31 particles with the Coulomb repulsion 1/r in a periodic 2D cell

31 identical classical particles lie in a periodic cell of area 31, which is a 1 : √3 rectangle. They and their images interact by v(r) = 1/r, in a uniform neutralizing background. Enclose e₀, the least value of the energy per particle e.

Bounds, including those on the frustration, are rounded outwards (lower ones down, upper ones up) after allowing for numerical error, which can move even a round value. Gaps come from the printed bounds.

The edges are 4.231, 7.328, and the wave exp(2πik·x) with indices (n₁ n₂) has k² = q/53.694, where q = 3n₁² + n₂². Take Ewald's split v = s + w with s = erfc(√π r)/r, and let a hat denote the Fourier transform. Then e = b + ½ Σ s(r) + ½ Σ m ŵ(k). The first sum is over a particle's partners and images, averaged over particles, and the second over k ≠ 0, with m = |Σ exp(2πik·x)|²/961. The constant is b = [−ŝ(0) − w(0)]/2 = −2. Both sums are nonnegative, so e₀ ≥ −2.0001.

A Bravais lattice fits if its reciprocal basis has integer indices with determinant ±31. The best found are:
basis | q | first three r (partners) | ½ Σ s | ½ Σ m ŵ | e, at most
(3 5) (2 −7) | 52, 61 | 0.984 (2), 1.066 (2), 1.213 (2) | 0.022902 | 0.022902 | −1.95419
(1 7) (4 −3) | 52, 57 | 0.984 (2), 1.03 (2), 1.302 (2) | 0.024291 | 0.024291 | −1.95141
(4 1) (1 8) | 49, 67 | 0.955 (2), 1.117 (2), 1.19 (2) | 0.024413 | 0.024413 | −1.95117
(3 −4) (4 5) | 43, 73 | 0.895 (2), 1.166 (2), 1.251 (2) | 0.0322 | 0.0322 | −1.9356
The best of 304 numerical descents is lower by 0.00068. A particle's nearest partners average 2.19 at 0.95–1.03, 0.26 at 1.04–1.05, 3.03 at 1.08–1.16, 0.26 at 1.21–1.22, 0.13 at 1.33 and 0.13 at 1.36, and its verified energy gives e₀ ≤ −1.95487.

Following Delsarte and Yudin, move a function g(x) = Σ g_k cos(2πk·x)/31 from the first sum to the second. Both stay nonnegative if g lies below s summed over images and g_k ≥ −ŵ(k), and the bound rises by [g₀ − g(0)]/2. Linear programs find g, and Taylor bounds on boxes prove the inequality. Gaps are relative to the 0.0451 between b and the upper bound. Unused waves have g_k = 0, so their ½ Σ m ŵ is dropped, which is listed for the best trial on the same scale. The relaxed (dual) optimum can give an unused wave an impossible m ≤ −0.002, and the first with k² < 5.5 is named.
q up to | waves | lower bound | gap | dropped | violated | seconds
16 | 32 | −1.9963 | 92% | 49% | m(1 4) = −0.31 | 0.2
36 | 66 | −1.9841 | 65% | 48% | m(2 5) = −0.57 | 0.2
57 | 106 | −1.9797 | 55% | 18% | m(4 5) = −0.11 | 0.4
117 | 216 | −1.96010 | 12% | under 0.1% | m(0 11) = −0.026 | 0.5
175 | 324 | −1.95975 | 11% | under 0.1% | m(2 13) = −0.028 | 0.7
268 | 490 | −1.95971 | 11% | under 0.1% | m(5 14) = −0.016 | 1.6
So −1.95971 ≤ e₀ ≤ −1.95487.

Some waves of the best certificate, with m averaged over those related by symmetry (uncertified; 0 means zero within the solvers' tolerance):
indices | number | q | k | ŵ | ŵ + g_k | m, relaxed | m, trial
(0 1) | 2 | 1 | 0.136 | 5.37 | 5.36 | 0 | 4×10⁻⁶
(1 0) | 2 | 3 | 0.236 | 2.34 | 2.33 | 0 | 6×10⁻⁶
(0 2) | 2 | 4 | 0.273 | 1.81 | 1.80 | 0 | 6×10⁻⁷
(3 2) | 4 | 31 | 0.760 | 0.0748 | 0.0430 | 0 | 0.0032
(3 4) | 4 | 43 | 0.895 | 0.0278 | 0.00566 | 0 | 0.0017
(2 6) | 4 | 48 | 0.945 | 0.0188 | 0.0019 | 0 | 0.031
(4 0) | 2 | 48 | 0.945 | 0.0188 | 2.6×10⁻⁵ | 0 | 1×10⁻⁵
(0 7) | 2 | 49 | 0.955 | 0.0174 | 0 | 0.071 | 0.048
(4 1) | 4 | 49 | 0.955 | 0.0174 | 0 | 0.0064 | 0.0016
(1 7) | 4 | 52 | 0.984 | 0.0139 | 0 | 0.010 | 0.022
(3 5) | 4 | 52 | 0.984 | 0.0139 | 0 | 0.034 | 0.052
(4 2) | 4 | 52 | 0.984 | 0.0139 | 0 | 0.020 | 0.041
(4 3) | 4 | 57 | 1.030 | 0.00952 | 0 | 0.13 | 0.41
(2 7) | 4 | 61 | 1.066 | 0.00708 | 0 | 0.039 | 0.0071
(3 6) | 4 | 63 | 1.083 | 0.00612 | 0 | 0.052 | 0.084
(0 8) | 2 | 64 | 1.092 | 0.00569 | 0 | 0.77 | 0.51
(4 4) | 4 | 64 | 1.092 | 0.00569 | 0 | 0.75 | 0.15
(1 8) | 4 | 67 | 1.117 | 0.00457 | 0 | 0.044 | 0.11
(4 5) | 4 | 73 | 1.166 | 0.00298 | 0.00051 | 0 | 0.18
(5 0) | 2 | 75 | 1.182 | 0.00258 | 0 | 0.018 | 2×10⁻⁵
(2 8) | 4 | 76 | 1.190 | 0.00241 | 0.0018 | 0 | 0.0040
Over all waves, and from unrounded values, the trial's ½ Σ (ŵ + g_k) m is 47% of the gap, with 6% from (3 2), and its pairs' s − g is the rest.

The infinite triangular crystal has e = −1.960516. This cell provably frustrates it, by between 0.00080 and 0.0057 per particle.